Can He₂H⁴⁺ as a bent triatomic hold together at any size?

Nuclei 1–3, of charges 2, 1, 2, are fixed in the xy plane with R₁₂ = a, R₂₃ = a and an angle of 120° at 2, which the x axis bisects. An electron in ℝ³, at distances r₁, r₂, r₃ from them, has H = −½Δ − 2/r₁ − 1/r₂ − 2/r₃ in atomic units. Does its ground energy E(a), plus the nuclear repulsion, ever fall below He⁺'s −2? If the charges are multiplied by t, below which t* does some size fall under the scaled atom's −2t²?

Bounds are rounded outwards (lower ones down, upper ones up), with coefficients of −1/a² rounded up and sizes after "up to" rounded down. The gap comes from the printed bounds.

The point group C₂v makes the sites within {1,3} equivalent. The repulsion is u/a with u = 4/1 + 4/1.73, which with exact distances is between 6.3 and 6.31. So He₂H⁴⁺ can be bound only where B = a(−2 − E) exceeds u.

Large a. For any vector field F, ‖∇ψ + Fψ‖² ≥ 0 shows that E is above the least value of W = potential + ½div F − ½F². Take F radial, of size Z(1 − r²/(0.5a)²), within 0.5a of each nucleus Z, and zero elsewhere. There the other charges Z′, at distances xa, attract by at most Φ/a + Gr/a², with Φ = Σ Z′/x and G = Σ Z′/(x(x − 0.5)). So W ≥ −Z²/2 − Φ/a − Gr/a² + (Z²r²/2 − 2Zr)/(0.5a)². Minimizing over r leaves −Z²/2 − Φ/a − (2 + 0.25G/Z)²/(0.5a²). Outside, W is harmonic, and it jumps up on leaving a sphere, so it is no lower. With exact distances and Φ and G rounded up, E is above the least of these:
site 1: Φ = 1/1 + 2/1.73 ≈ 2.16 and G = 1/(1×0.5) + 2/(1.73×1.23) ≈ 2.94, giving −2 − 2.16/a − 11.3/a²;
site 2: Φ = 4/1 ≈ 4 and G = 4/(1×0.5) ≈ 8, giving −0.5 − 4/a − 32/a².

Small a. E rises with a (Lieb–Simon) from the united atom's −12.5, so B ≤ u up to a = 6.3/10.5 ≥ 0.6. Birman–Schwinger floors carry that on. They keep 4 shells of Sturmians a site, and overstate the attraction by giving all later shells the next one's strength, 1/5:
E(0.6) ≥ −6.18 covers a ≤ 6.3/4.18, so up to 1.5.
E(1.5) ≥ −3.83 covers a ≤ 6.3/1.83, so up to 3.4.
E(3.4) ≥ −3.39 covers a ≤ 6.3/1.39, so up to 4.5.
From 4.5 on, the large-a formula gives B ≤ 4.7 ≤ 6.3. So no size of this He₂H⁴⁺ is bound. With 1, 2 and 3 shells the steps only get to 1.5, 2.5 and 3.5. It takes 3 steps with 4 shells (40 ms) and 3 steps with 6 shells (80 ms).

Charges times t, at size a/t, have t² times the energy and t³ times the repulsion, so t* = sup B/u. (Below it the cluster beats one atom and bare nuclei, though it may still break up in other ways.) The floors below use 15 shells, or where starred Neumann bracketing with a sphere around each nucleus. Between rows E rises, and a²E lies above its chord, being a minimum of functions linear in a. That gives a ceiling on B throughout the stretch from the row before. The last column, from Gaussians, is uncertified.
a | E ≥ | B ≤ | B ≤, throughout | B ≈
0.25 | −9.012 | 1.76 | 2.26 | 1.75
0.5 | −6.739 | 2.37 | 2.37 | 2.37
0.75 | −5.442 | 2.59 | 2.59 | 2.58
1 | −4.615 | 2.62 | 2.64 | 2.61
1.25 | −4.051 | 2.57 | 2.63 | 2.56
1.5 | −3.653 | 2.48 | 2.57 | 2.47
2 | −3.163 | 2.33 | 2.50 | 2.30
2.5 | −2.906 | 2.27 | 2.36 | 2.21
3 | −2.756 | 2.27 | 2.32 | 2.18
4 | −2.591 | 2.37 | 2.47 | 2.16
5 | −2.505 | 2.53 | 2.58 | 2.16
6 | −2.457 | 2.75 | 2.77 | 2.16
7.5 | −2.419* | 3.15 | 3.18 | 2.16
10 | −2.291* | 2.91 | 3.39 | 2.15
Beyond 10, the large-a formula gives B ≤ 3.29. At a = 1 a Sturmian trial function has E ≤ −4.607, so B reaches 2.6. The ceiling 3.39 comes from 7.5 ≤ a ≤ 10, where B is really about 2.15, so most of the slack there is in the floors. So 2.6/6.31 ≤ t* ≤ 3.39/6.3, or t* is in [0.412, 0.539], a gap of 31% of the lower end.